Exactly solvable pieces for the spin-5/2 Heisenberg model on a six-coordinated trigonal net, J = (1/4, 1)

Spins 5/2 sit on an infinite six-coordinated trigonal net. Its 3D cell has six sites (A1 to A6), and A3(−1,−1,0) is A3 shifted by (−1,−1,0) cells. Each cell's 18 bonds form two symmetry classes:
class 1, J₁ = 1/4: A1–A3, A1–A3(−1,−1,0), A1–A4, A1–A4(0,−1,1), A2–A5, A2–A5(0,−1,1), A2–A6(1,0,0), A2–A6(0,0,1), A3–A4(1,0,0), A3–A4(0,0,1), A5–A6, A5–A6(1,1,0) (making separate nets)
class 2, J₂ = 1: A1–A2, A1–A6, A2–A3(0,−1,0), A3–A5, A4–A5, A4–A6(0,1,0) (making hexagons)
H = Σ J Sᵢ·Sⱼ counts each bond once, with ħ = 1. Bound the ground-state energy per site, e.

Decimal bounds are rounded outwards (lower ones down, upper ones up). Gaps and percentages come from the printed numbers.

Let cₖ be the mean of ⟨S·S⟩ over class k. The classes have 2 and 1 bonds per site, so e = (1/2)c₁ + c₂. An operator inequality on a small piece, averaged over its symmetry copies, constrains c₁ and c₂ in any state. Minimizing e under such constraints gives a lower bound. A piece's sites are numbered as listed, and a sum of spins shares its letter with its quantum number.

Single bonds allow −35/4 ≤ c₁, c₂ ≤ 25/4, so e ≥ −105/8, with the optimum c = (−35/4, −35/4).

Stars.
(a) On the three-arm star {A1, A2, A3, A6}, K = S₂+S₃+S₄ and T = S₁+K give S₁·K = (1/2)T(T+1) − (1/2)K(K+1) − 35/8, with minimum −85/4 at (K, T) = (15/2, 5) (next −75/4 at (13/2, 4), then −65/4 at (11/2, 3)). Its bonds 1–3 (class 1) and 1–2, 1–4 (class 2) give c₁ + 2c₂ ≥ −85/4, which the last optimum's −105/4 violates.
By (a), e = (1/2)(c₁ + 2c₂) ≥ −85/8, now at c = (−25/4, −15/2).

Complete multipartite pieces.
(b) On the complete bipartite graph of 2 + 4 sites {A1, A5, A2, A3, A4, A6}, K = S₁+S₂, L = S₃+S₄+S₅+S₆ and T = K+L give K·L = (1/2)T(T+1) − (1/2)L(L+1) − (1/2)K(K+1), with minimum −55 at (K, L, T) = (5, 10, 5) (next −50 at (5, 9, 4)). Its bonds 1–4, 1–5, 2–3, 2–6 (class 1) and 1–3, 1–6, 2–4, 2–5 (class 2) give 4c₁ + 4c₂ ≥ −55, which the last optimum's −55 just meets.
They gain nothing, as c = (−25/4, −15/2) still satisfies the one inequality kept for these pieces.

Trial states give upper bounds.
Put A2, A3, A4 and A6 down and A1 and A5 up, reversing with each step along the first, second or third axis. Then 12 of 12 and 6 of 6 bonds are antiparallel, so c = (−25/4, −25/4) and e ≤ −75/8 = −9.375.
On each antiparallel bond of class 2, with i up and j down, now apply exp(−2iθ SˣᵢSʸⱼ), and write s = sin θ, u = cos θ. These gates commute, and a partner of spin S shortens a site's mean spin by u^(2S). Summing 2S over a site's partners gives m = 10. With g = uᵐ⁻¹, a gated bond's ⟨S·S⟩ is multiplied by gᵢgⱼ + s(gᵢ + gⱼ), and any other's by u^(2S) for each partner that its ends don't share:
  c₁ = −(25/4)u²⁰
  c₂ = −(25/4)u¹⁸ − (25/2)su⁹
At s = 0.07, c ≈ (−5.950415, −6.835587) and e ≤ −9.8107.

Each row keeps the pieces above it, except in the last column. Gaps run from the exact fractions above to the −9.8107 of the gated state, relative to its magnitude.
pieces added | inequalities kept for these pieces (the strongest for each left side) | e ≥ | gap | e ≥ from these and single bonds
single bonds | 4 | −13.1250 | 34% | −13.1250
stars | 6 | −10.6250 | 8.3% | −10.6250
complete multipartite pieces | 1 | −10.6250 | 8.3% | −11.2500
The last column also rests on:
  for complete multipartite pieces, e = (1/2)c₂ + (1/8)(4c₁ + 4c₂) ≥ −35/8 − 55/8 = −45/4
Of the inequalities kept in all rows together, five aren't printed above, as no bound in the table needs them.

So −10.6250 ≤ e ≤ −9.8107. With e ≤ −9.8107, the inequalities above force −7.879 ≤ c₁ ≤ −2.121; c₂ ≤ −5.871.

Varying J₁ alone also uses:
  2c₂ ≥ −15, from equal weights on the two-arm star {A1, A2, A6}
  4c₁ ≥ −55/2, from equal weights on the four-arm star {A1, A3, A4, A3(−1,−1,0), A4(0,−1,1)}
  4c₁ + 2c₂ ≥ −40, from equal weights on the six-arm star {A1, A2, A3, A4, A6, A3(−1,−1,0), A4(0,−1,1)}
The bound is then a broken line:
J₁ | optimal c | e ≥
0 to 1 | (−25/4, −15/2) | −15/2 − (25/2)J₁
1 to 2 | (−55/8, −25/4) | −25/4 − (55/4)J₁